Cluster expansion of a lattice gas on the breathing pyrochlore lattice: how to share the energy among clusters

The infinite breathing pyrochlore lattice has sites (0,0,0), (2,2,0), (2,0,2), (0,2,2), repeated with periods (5,5,0), (5,0,5) and (0,5,5), with metric R² = x² + y² + z². Each site has an occupation n = 0 or 1, and H = Σ V nᵢnⱼ + Σ W nᵢnⱼnₖ + Σ Y nᵢnⱼnₖnₗ − Σ μ nᵢ, counting each pair once, with couplings labelled by symmetry class. W acts on every image of the equilateral triangle (0,0,0), (2,2,0), (2,0,2) (1 per site). Y acts on every image of the regular tetrahedron (0,0,0), (2,2,0), (2,0,2), (0,2,2) (1/4 per site).

class | R² | example | pairs per site
1 | 8 | (0,0,0) to (2,2,0) | 3/2
2 | 18 | (−3,−3,0) to (0,0,0) | 3/2
3 | 38 | (0,0,0) to (5,−3,2) | 6

Bound the ground-state energy per site, E₀, for (V₁, V₂, V₃, W, Y, μ) = (4, 1, 1, 1, 1, 8), (8, −2, 8, 4, 1, 32) and (5, 1, 3, 2, −1, 43).

With spatial averages θ = ⟨n⟩, P = ⟨nᵢnⱼ⟩, T = ⟨nᵢnⱼnₖ⟩ and U = ⟨nᵢnⱼnₖnₗ⟩, the energy per site is E = (3/2)V₁P₁ + (3/2)V₂P₂ + 6V₃P₃ + WT + (1/4)YU − μθ. If a cluster's energy ε averages to E over its symmetry images, then E₀ ≥ min ε. Equal shares divide each coefficient by the number of such terms in the cluster. Optimized shares, from a linear program, move weight between terms that are congruent under the lattice's symmetries. Consistent marginals also allow differences of congruent products that are not in H, which average to zero too. Every bound is checked exactly on all states. The clusters need not be nested, and a site's letter also stands for its value.

sites | cluster | terms in θ, P₁, P₂, P₃, T, U | states up to symmetry
7 | a (0,−3,−3), b (−3,0,−3), c (−3,−3,0), d (0,0,0), e (2,2,0), f (2,0,2), g (0,2,2) | 7, 6, 6, 6, 4, 1 | 40
8 | a (−5,−5,0), b (−3,−3,0), c (0,0,0), d (2,2,0), e (−3,−5,2), f (−5,−3,2), g (2,0,2), k (0,2,2) | 8, 12, 1, 4, 8, 2 | 88
10 | a (0,−3,−3), b (−3,0,−3), c (−5,−5,0), d (−3,−3,0), e (0,0,0), f (2,2,0), g (−3,−5,2), k (−5,−3,2), l (2,0,2), m (0,2,2) | 10, 12, 6, 12, 8, 2 | 312
12 | a (−5,0,−5), b (−3,2,−5), c (−3,0,−3), d (−5,2,−3), e (−5,−5,0), f (−3,−3,0), g (0,0,0), k (2,2,0), l (−3,−5,2), m (−5,−3,2), o (2,0,2), p (0,2,2) | 12, 18, 3, 12, 12, 3 | 752

The 7-site cluster can be checked by hand. The table below lists its states up to symmetry, with their sums of the terms in θ, P₁, P₂, P₃, T, U, and their energies.
For (4, 1, 1, 1, 1, 8), equal shares for (θ, P₁, P₂, P₃, T, U) are (−8/7, 1, 1/4, 1, 1/4, 1/4), which gives ε₁ ≥ −43/14. Adding −(83/252)(e + f + g) − (17/28)d + (67/126)(a + b + c) − (5/36)(ef + eg + fg) + (5/36)(de + df + dg) + (13/36)(ad + bd + cd) − (13/36)(ab + ac + bc) − (1/36)(abd + acd + bcd) + (1/12)abc, which averages to 0, gives ε₁′ ≥ −25/12.
For (8, −2, 8, 4, 1, 32), equal shares are (−32/7, 2, −1/2, 8, 1, 1/4), which gives ε₂ ≥ −149/7. Adding −(391/112)(e + f + g) + (561/112)d + (51/28)(a + b + c) + (53/16)(ef + eg + fg) − (53/16)(de + df + dg) + (11/8)(ad + bd + cd) − (11/8)(ab + ac + bc) − (57/16)efg + (19/16)(def + deg + dfg) − (49/48)(abd + acd + bcd) + (49/16)abc, which averages to 0, gives ε₂′ ≥ −173/16.
For (5, 1, 3, 2, −1, 43), equal shares are (−43/7, 5/4, 1/4, 3, 1/2, −1/4), which gives ε₃ ≥ −323/14. Adding −(277/168)(e + f + g) + (269/168)d + (281/252)(a + b + c) + (19/36)(ad + bd + cd) − (19/36)(ab + ac + bc) + (11/24)efg − (11/72)(def + deg + dfg) + (5/36)(abd + acd + bcd) − (5/12)abc, which averages to 0, gives ε₃′ ≥ −56/3.

abcdefg | sums of its terms | 28ε₁ | 36ε₁′ | 28ε₂ | 48ε₂′ | 28ε₃ | 72ε₃′
0000000 | 0, 0, 0, 0, 0, 0 | 0 | 0 | 0 | 0 | 0 | 0
0000001 | 1, 0, 0, 0, 0, 0 | −32 | −53 | −128 | −387 | −172 | −561
0000011 | 2, 1, 0, 0, 0, 0 | −36 | −75 | −200 | −519 | −309 | −1032
0000111 | 3, 3, 0, 0, 1, 0 | −5 | −57 | −188 | −519 | −397 | −1344
0001000 | 1, 0, 0, 0, 0, 0 | −32 | −63 | −128 | 21 | −172 | −327
0001001 | 2, 1, 0, 0, 0, 0 | −36 | −75 | −200 | −429 | −309 | −798
0001011 | 3, 3, 0, 0, 1, 0 | −5 | −47 | −188 | −519 | −397 | −1154
0001111 | 4, 6, 0, 0, 4, 1 | 75 | 39 | −57 | −360 | −429 | −1344
0010000 | 1, 0, 0, 0, 0, 0 | −32 | −22 | −128 | −132 | −172 | −362
0010001 | 2, 0, 0, 1, 0, 0 | −36 | −39 | −32 | −135 | −260 | −707
0010011 | 3, 1, 0, 2, 0, 0 | −12 | −25 | 120 | 117 | −313 | −962
0010100 | 2, 0, 0, 0, 0, 0 | −64 | −75 | −256 | −519 | −344 | −923
0010101 | 3, 1, 0, 1, 0, 0 | −40 | −61 | −104 | −267 | −397 | −1178
0010111 | 4, 3, 0, 2, 1, 0 | 19 | −7 | 132 | 117 | −401 | −1274
0011000 | 2, 0, 1, 0, 0, 0 | −57 | −63 | −270 | −69 | −337 | −633
0011001 | 3, 1, 1, 1, 0, 0 | −33 | −39 | −118 | −135 | −390 | −888
0011011 | 4, 3, 1, 2, 1, 0 | 26 | 25 | 118 | 159 | −394 | −1028
0011100 | 3, 1, 1, 0, 0, 0 | −61 | −75 | −342 | −519 | −474 | −1104
0011101 | 4, 3, 1, 1, 1, 0 | −2 | −11 | −106 | −225 | −478 | −1244
0011111 | 5, 6, 1, 2, 4, 1 | 106 | 111 | 249 | 318 | −426 | −1218
0110000 | 2, 0, 1, 0, 0, 0 | −57 | −48 | −270 | −354 | −337 | −744
0110001 | 3, 0, 1, 2, 0, 0 | −33 | −29 | 50 | 27 | −341 | −873
0110010 | 3, 0, 1, 1, 0, 0 | −61 | −65 | −174 | −357 | −425 | −1089
0110011 | 4, 1, 1, 3, 0, 0 | −9 | −15 | 202 | 279 | −394 | −1128
0110110 | 4, 1, 1, 2, 0, 0 | −37 | −51 | −22 | −105 | −478 | −1344
0110111 | 5, 3, 1, 4, 1, 0 | 50 | 39 | 438 | 663 | −398 | −1224
0111000 | 3, 0, 3, 0, 0, 0 | −75 | −68 | −426 | −298 | −495 | −949
0111001 | 4, 1, 3, 2, 0, 0 | −23 | −8 | −50 | 20 | −464 | −988
0111010 | 4, 1, 3, 1, 0, 0 | −51 | −44 | −274 | −364 | −548 | −1204
0111011 | 5, 3, 3, 3, 1, 0 | 36 | 56 | 186 | 314 | −468 | −1128
0111110 | 5, 3, 3, 2, 1, 0 | 8 | 20 | −38 | −70 | −552 | −1344
0111111 | 6, 6, 3, 4, 4, 1 | 144 | 178 | 541 | 857 | −416 | −1102
1110000 | 3, 0, 3, 0, 0, 0 | −75 | −75 | −426 | −519 | −495 | −1176
1110001 | 4, 0, 3, 2, 0, 0 | −51 | −56 | −106 | −138 | −499 | −1305
1110011 | 5, 1, 3, 4, 0, 0 | 1 | −6 | 270 | 498 | −468 | −1344
1110111 | 6, 3, 3, 6, 1, 0 | 88 | 84 | 730 | 1266 | −388 | −1224
1111000 | 4, 0, 6, 0, 0, 0 | −86 | −75 | −596 | −519 | −646 | −1305
1111001 | 5, 1, 6, 2, 0, 0 | −34 | −15 | −220 | −201 | −615 | −1344
1111011 | 6, 3, 6, 4, 1, 0 | 53 | 85 | 240 | 477 | −535 | −1268
1111111 | 7, 6, 6, 6, 4, 1 | 189 | 243 | 819 | 1404 | −399 | −1026

For (4, 1, 1, 1, 1, 8), take particles only where x + y ≡ 4 mod 5 (4-site cell, space group R3m). Its moments (θ, P₁, P₂, P₃, T, U) are (1/4, 0, 0, 0, 0, 0), so E₀ ≤ −2. The table gives a lowest state of each cluster under equal shares, and its lower bounds. Gaps, in brackets, are relative to the ordering energy (a uniformly random configuration’s energy minus this one’s), −31/64 + 2 = 97/64. An entry “same” repeats the bound to its left.

sites | lowest state | equal | optimized | marginals
7 | 1111000 | −43/14 (71%) | −23/11 (6.0%) | −25/12 (5.5%)
8 | 00001111 | −3 (66%) | −59/28 (7.1%) | same
10 | 0100001010 | −12/5 (26%) | −25/12 (5.5%) | same
12 | 010100001111 | −3 (66%) | −23/11 (6.0%) | −25/12 (5.5%)

So −25/12 ≤ E₀ ≤ −2. On 7 sites equal shares pick 1111000, which, averaged over the cluster's symmetries, gives ⟨a⟩ = 1 but ⟨e⟩ = 0, although these are congruent. On 7 sites optimized shares still allow 0000011 (3/11), 0010100 (3/11), 0011100 (3/11), 1110000 (1/11) and 1111000 (1/11), which give ⟨abc⟩ = 2/11 but ⟨abd⟩ = 1/11.

For (8, −2, 8, 4, 1, 32), take particles only where z ≡ 0, 7 mod 15 (12-site cell, space group I-4m2). Its moments are (1/3, 1/9, 1/9, 0, 0, 0), so E₀ ≤ −29/3. Gaps, in brackets, are relative to the ordering energy, −79/64 + 29/3 = 1619/192.

sites | lowest state | equal | optimized | marginals
7 | 1111000 | −149/7 (138%) | −122/11 (17%) | −173/16 (14%)
8 | 10011111 | −17 (87%) | −157/14 (18%) | same
10 | 1101100000 | −79/5 (73%) | −173/16 (14%) | same
12 | 110110011111 | −17 (87%) | −122/11 (17%) | −173/16 (14%)

So −173/16 ≤ E₀ ≤ −29/3. On 7 sites equal shares pick 1111000, which gives ⟨d⟩ = 1 but ⟨e⟩ = 0.

For (5, 1, 3, 2, −1, 43), take vacancies only where x + z ≡ 4 mod 5 (4-site cell, space group R3m). Its moments are (3/4, 1/2, 1/2, 1/2, 1/4, 0), so E₀ ≤ −73/4. Gaps, in brackets, are relative to the ordering energy, −929/64 + 73/4 = 239/64.

sites | lowest state | equal | optimized | marginals
7 | 1111000 | −323/14 (129%) | −823/44 (12%) | −56/3 (11%)
8 | 10011111 | −28 (261%) | −263/14 (14%) | same
10 | 0010011111 | −431/20 (88%) | −56/3 (11%) | same
12 | 110110011111 | −28 (261%) | −823/44 (12%) | −56/3 (11%)

So −56/3 ≤ E₀ ≤ −73/4.

The linear programs for the two largest clusters took 0.1 s on 10 sites and 0.3 s on 12 sites.